A sum of squares for two coupled anharmonic coordinates

(a) A particle in two dimensions has H = −∇² + V with V = x⁴ + x²y + y²/2 (ħ²/2m = 1). E₀ is its lowest energy. Enclose E₀ between a sum of squares and a Gaussian.
(b) As in (a), with V = 2x⁴ + x²y + y²/2.
(c) As in (a), with V = 4x⁴ + x²y + y²/2.

Bounds are rounded outwards (lower ones down, upper ones up). Gaps and percentages come from the rounded numbers as printed.

(a) For any real vector field W, H = ΣAᵢ†Aᵢ + U with Aᵢ = ∂ᵢ + Wᵢ and U = V + div W − |W|². So E₀ ≥ min U.

W = (2x/5, 2y/5) has div W = 4/5 and |W|² = 4x²/25 + 4y²/25, so
  U = x⁴ + x²y − 4x²/25 + 17y²/50 + 4/5
    = (x² + y/2 − 2/25)² + (9/100)(y + 4/9)² + 4364/5625
and E₀ ≥ 4364/5625 > 0.77.

W = (4x/5, 7x²/10 + 7y/10 + 1/250) has div W = 3/2 and |W|² = 49x⁴/100 + 49x²y/50 + 807x²/1250 + 49y²/100 + 7y/1250 + 1/62500, so
  U = 51x⁴/100 + x²y/50 − 807x²/1250 + y²/100 − 7y/1250 + 93749/62500
    = (51/100)(x² + y/51 − 269/425)² + (1/102)(y + 9/25)² + 809/625
and E₀ ≥ 809/625 > 1.29.

Upper bound. Let ψ² be Gaussian with variances (α, β) and mean (0, y₀), so that its kinetic energy is 1/(4α) + 1/(4β). Here ⟨V⟩ = 3α² + y₀α + y₀²/2 + β/2. With α = 1/3, β = 2/3 and y₀ = −1/3, E₀ ≤ (3/4 + 3/8) + (1/3 − 1/9 + 7/18) = 125/72 < 1.74.

So 1.29 ≤ E₀ ≤ 1.74, a gap of 27% of the zero-point energy. Numerically (uncertified) E₀ ≈ 1.671. On the same scale the lower bounds 0.77 and 1.29 miss it by 54% and 23%, and the upper by 4.1%.

(b) W = (3x/5, 3y/5) has div W = 6/5 and |W|² = 9x²/25 + 9y²/25, so
  U = 2x⁴ + x²y − 9x²/25 + 7y²/50 + 6/5
    = 2(x² + y/4 − 9/100)² + (3/200)(y + 3)² + 1311/1250
and E₀ ≥ 1311/1250 > 1.04.

W = (x, y/2) has div W = 3/2 and |W|² = x² + y²/4, so
  U = 2x⁴ + x²y − x² + y²/4 + 3/2
    = 2(x² + y/4 − 1/4)² + (1/8)(y + 1)² + 5/4
and E₀ ≥ 5/4 = 1.25.

W = (6x/5, 3y/5 + 3/10) has div W = 9/5 and |W|² = 36x²/25 + 9y²/25 + 9y/25 + 9/100, so
  U = 2x⁴ + x²y − 36x²/25 + 7y²/50 − 9y/25 + 171/100
    = 2(x² + y/4 − 9/25)² + 3y²/200 + 3627/2500
and E₀ ≥ 3627/2500 > 1.45.

W = (x, 2x²/3 + 2y/3) has div W = 5/3 and |W|² = 4x⁴/9 + 8x²y/9 + x² + 4y²/9, so
  U = 14x⁴/9 + x²y/9 − x² + y²/18 + 5/3
    = (14/9)(x² + y/28 − 9/28)² + (3/56)(y + 1/3)² + 3/2
and E₀ ≥ 3/2 = 1.5.

Upper bound. Here ⟨V⟩ = 6α² + y₀α + y₀²/2 + β/2. With α = 1/3, β = 2/3 and y₀ = −1/3, E₀ ≤ (3/4 + 3/8) + (2/3 − 1/9 + 7/18) = 149/72 < 2.07.

So 1.50 ≤ E₀ ≤ 2.07, a gap of 29% of the zero-point energy. Numerically (uncertified) E₀ ≈ 1.989. On the same scale the lower bounds 1.04, 1.25, 1.45 and 1.50 miss it by 48%, 37%, 27% and 25%, and the upper by 4.1%.

(c) W = (3x/5, 3y/5) has div W = 6/5 and |W|² = 9x²/25 + 9y²/25, so
  U = 4x⁴ + x²y − 9x²/25 + 7y²/50 + 6/5
    = 4(x² + y/8 − 1/20)² + x²/25 + (31/400)(y + 10/31)² + 916/775
and E₀ ≥ 916/775 > 1.18.

W = (3x/2, y/2) has div W = 2 and |W|² = 9x²/4 + y²/4, so
  U = 4x⁴ + x²y − 9x²/4 + y²/4 + 2
    = 4(x² + y/8 − 9/32)² + (3/16)(y + 3/4)² + 101/64
and E₀ ≥ 101/64 > 1.57.

W = (3x/2, 5y/8 + 3/16) has div W = 17/8 and |W|² = 9x²/4 + 25y²/64 + 15y/64 + 9/256, so
  U = 4x⁴ + x²y − 9x²/4 + 7y²/64 − 15y/64 + 535/256
    = 4(x² + y/8 − 9/32)² + (3/64)(y + 1/2)² + 451/256
and E₀ ≥ 451/256 > 1.76.

Upper bound. Here ⟨V⟩ = 12α² + y₀α + y₀²/2 + β/2. With α = 1/4, β = 3/4 and y₀ = −1/4, E₀ ≤ (1 + 1/3) + (3/4 − 1/16 + 13/32) = 233/96 < 2.43.

So 1.76 ≤ E₀ ≤ 2.43, a gap of 28% of the zero-point energy. Numerically (uncertified) E₀ ≈ 2.358. On the same scale the lower bounds 1.18, 1.57 and 1.76 miss it by 50%, 33% and 25%, and the upper by 3.1%.